Weighted clusters for the spin-1/2 Heisenberg model on the rutile net, J = (0.8, 1)

Spins 1/2 sit on the infinite rutile net (six- and three-coordinated sites). Its 3D cell has six sites (A1, A2, B1 to B4), and B3(−1,1,0) is B3 shifted by (−1,1,0) cells. Each cell's twelve bonds form two symmetry classes:
class 1, J₁ = 0.8: A1–B1, A1–B4, A2–B2, A2–B3(−1,1,0) (making three-site paths)
class 2, J₂ = 1: A1–B2, A1–B2(0,0,−1), A1–B3, A1–B3(0,0,−1), A2–B1(−1,0,0), A2–B1(−1,0,1), A2–B4(0,1,0), A2–B4(0,1,1) (making one-dimensional strands)
H = Σ J Sᵢ·Sⱼ counts each bond once, with ħ = 1. Bound the ground-state energy per site, e.

Bounds are rounded outwards (lower ones down, upper ones up). Gaps and percentages come from the printed numbers.

Let c₁, c₂ be the means of ⟨S·S⟩ over each class. Then e = (8/15)c₁ + (4/3)c₂. Adding angular momenta shows 4c₂ ≥ −3/2 on a four-arm star (A1, B2, B3, B2(0,0,−1), B3(0,0,−1)) and 2c₁ + 4c₂ ≥ −2 on a six-arm star (A1, B1, B2, B3, B4, B2(0,0,−1), B3(0,0,−1)). Multiplying by 1/15 and 4/15 and summing gives e ≥ −0.6334.

Any state bounds e from above. These repeat a unit along the given cell vectors, perhaps with commuting or disjoint gates on top, so that interval arithmetic can evaluate them on the infinite lattice.
optimized unit | repeated by | e ≤
six unentangled spins | (1,0,0) (0,1,0) (0,0,1) | −0.4666
six spins with 12 commuting gates exp(−iθSᶻSᶻ), one a bond, in local axes | (1,0,0) (0,1,0) (0,0,1) | −0.5829
two 12-site clusters | (1,1,−1) (1,0,1) (1,−1,−1) | −0.5548
two 12-site clusters joined by three 4-site and four 3-site gates | (1,1,0) (1,0,−2) (1,−1,0) | −0.5857

For Anderson's cluster bound, spread one cell's total couplings, 3.2 for c₁ and 8 for c₂, over the matching terms in a cluster, to make an operator W. Averaged over its symmetry copies, ⟨W⟩ = 6e in the ground state, so e ≥ λ/6 for its lowest eigenvalue λ. The weights can be tuned, and other terms added with weights that cancel over equivalent places, since neither changes that average. These are six of 50 clusters tried with tuned weights, each the best trade-off of bound and simplicity in its size range, except V, picked as a weaker contrast:
I, a class-2 bond with three of its seven neighbours: A1, B2, B3, B1, B4
II, a class-2 bond with six of its seven neighbours: A1, B2, B3, A1(0,0,1), B2(0,0,−1), B3(0,0,−1), B1, B4
III, a class-1 bond with five of its seven neighbours and four further sites: A1, B1, B4, B2, B3, B2(0,0,−1), B3(0,0,−1), A1(0,0,1), A1(0,0,−1), B1(0,0,1), B1(0,0,−1)
IV, A1 with its six neighbours and six further sites: A1, B1, B4, B2, B3, B2(0,0,−1), B3(0,0,−1), A1(0,0,1), A1(0,0,−1), B1(0,0,1), B1(0,0,−1), B4(0,0,1), B4(0,0,−1)
V, A1 with four of its six neighbours and eight further sites: A1, B2, B3, B2(0,0,−1), B3(0,0,−1), A2, A2(0,0,−1), A2(1,−1,0), A2(1,−1,−1), B1(−1,0,0), B1(0,−1,0), B4(1,0,0), B4(0,1,0)
VI, a class-2 square with its ten neighbours and two further sites: A1, B2, A1(0,0,1), B3, A2, A2(1,−1,0), B2(0,0,1), B2(0,0,−1), B3(0,0,1), B3(0,0,−1), A1(0,0,−1), A1(0,0,2), B1, B4, B1(0,0,1), B4(0,0,1)

The table has certified lower bounds on e, with the number of free weights in brackets. The gap is from a row's best bound to the best trial state's energy, relative to that energy's magnitude, 0.5857.
cluster | sites | bonds by class | equal weights | tuned weights | added pair terms | added four-site terms | gap | seconds
I | 5 | 2+2 | −0.7509 | none free | none free | none free | 28% | <0.1
II | 8 | 2+6 | −0.6774 | −0.6240 (2) | −0.6240 (4) | −0.6240 (18) | 6.5% | 0.4
III | 11 | 4+8 | −0.6825 | −0.6235 (3) | −0.6160 (8) | −0.6159 (55) | 5.2% | 0.8
IV | 13 | 6+8 | −0.6641 | −0.6228 (2) | −0.6154 (6) | −0.6152 (36) | 5.0% | 3
V | 13 | 4+12 | −0.7289 | −0.7176 (1) | −0.7095 (2) | none free | 21% | 0.9
VI | 16 | 6+12 | −0.6966 | −0.6173 (3) | −0.6106 (10) | not run | 4.3% | 16
On VI, tuned weights close 72% of the gap from −0.6966 and added pair terms 6.0%. The 11 sites of III beat the 13 of V by 0.0936.

Number the sites of II from 1 to 8. Each row's terms share its weight evenly.
for | terms | equal weight | mean in a ground state of that W | tuned weight
c₁ | 1–7, 1–8 | 3.2 | −0.360 | 3.2
c₂ | 1–2, 1–3 | 8/3 | −0.283 | 4
c₂ | 1–5, 1–6 | 8/3 | −0.320 | 3.9
c₂ | 2–4, 3–4 | 8/3 | −0.489 | 0.1
Equal weights let c₂ be −0.489 on 2–4 but −0.283 on the equivalent 1–2. Tuning gives these two terms the weights 0.050 and 2.0, and both means become −0.345 in a mixture of the tuned W's lowest states. For total Sᶻ = 0, 1, 2, 3, 4, W's lowest levels are −3.7438, −3.7438, −3.7438, −3.6863, 2.8000. With these rounded weights, interval Cholesky factorization proves W ≥ −3.7439, so e ≥ −0.6240.

The best lower bound is the table's entry for VI with added pair terms, whose certificate isn't printed. So −0.6106 ≤ e ≤ −0.5857, which is 0.1191 to 0.1440 below the unentangled state's −0.4666. Quantum Monte Carlo on 768 sites at temperature 1/40 gives an uncertified −0.5941 ± 0.0001, 66% of the way from the lower bound to the upper.
uncertified mean | optimum of cluster VI | best trial state | difference × coefficient in e
c₁ | −0.3093 | −0.2560 | 0.0284
c₂ | −0.3342 | −0.3369 | −0.0036
The last column adds up to 0.0248, which differs from cluster VI's gap of 0.0249 owing to rounding.

Retuning cluster IV, without added terms, at other values of J₁ gives these bounds, beside its uncertified means:
J₁ | e ≥ | c₁ | c₂
0.2 | −0.5215 | −0.19 | −0.37
0.4 | −0.5499 | −0.24 | −0.37
0.6 | −0.5839 | −0.27 | −0.36
1 | −0.6656 | −0.34 | −0.33
1.2 | −0.7119 | −0.36 | −0.32
1.6 | −0.8127 | −0.39 | −0.29
Used as a trial state at another J₁, the original ground state has energy e + ((2/3)c₁)(J₁ − 0.8), which can't be below that row's bound. Since e ≤ −0.5857, J₁ = 1.6 gives c₁ ≥ (−0.8127 + 0.5857)/(8/15) ≥ −0.426 and J₁ = 0.2 gives c₁ ≤ (−0.5215 + 0.5857)/(−0.4) ≤ −0.160.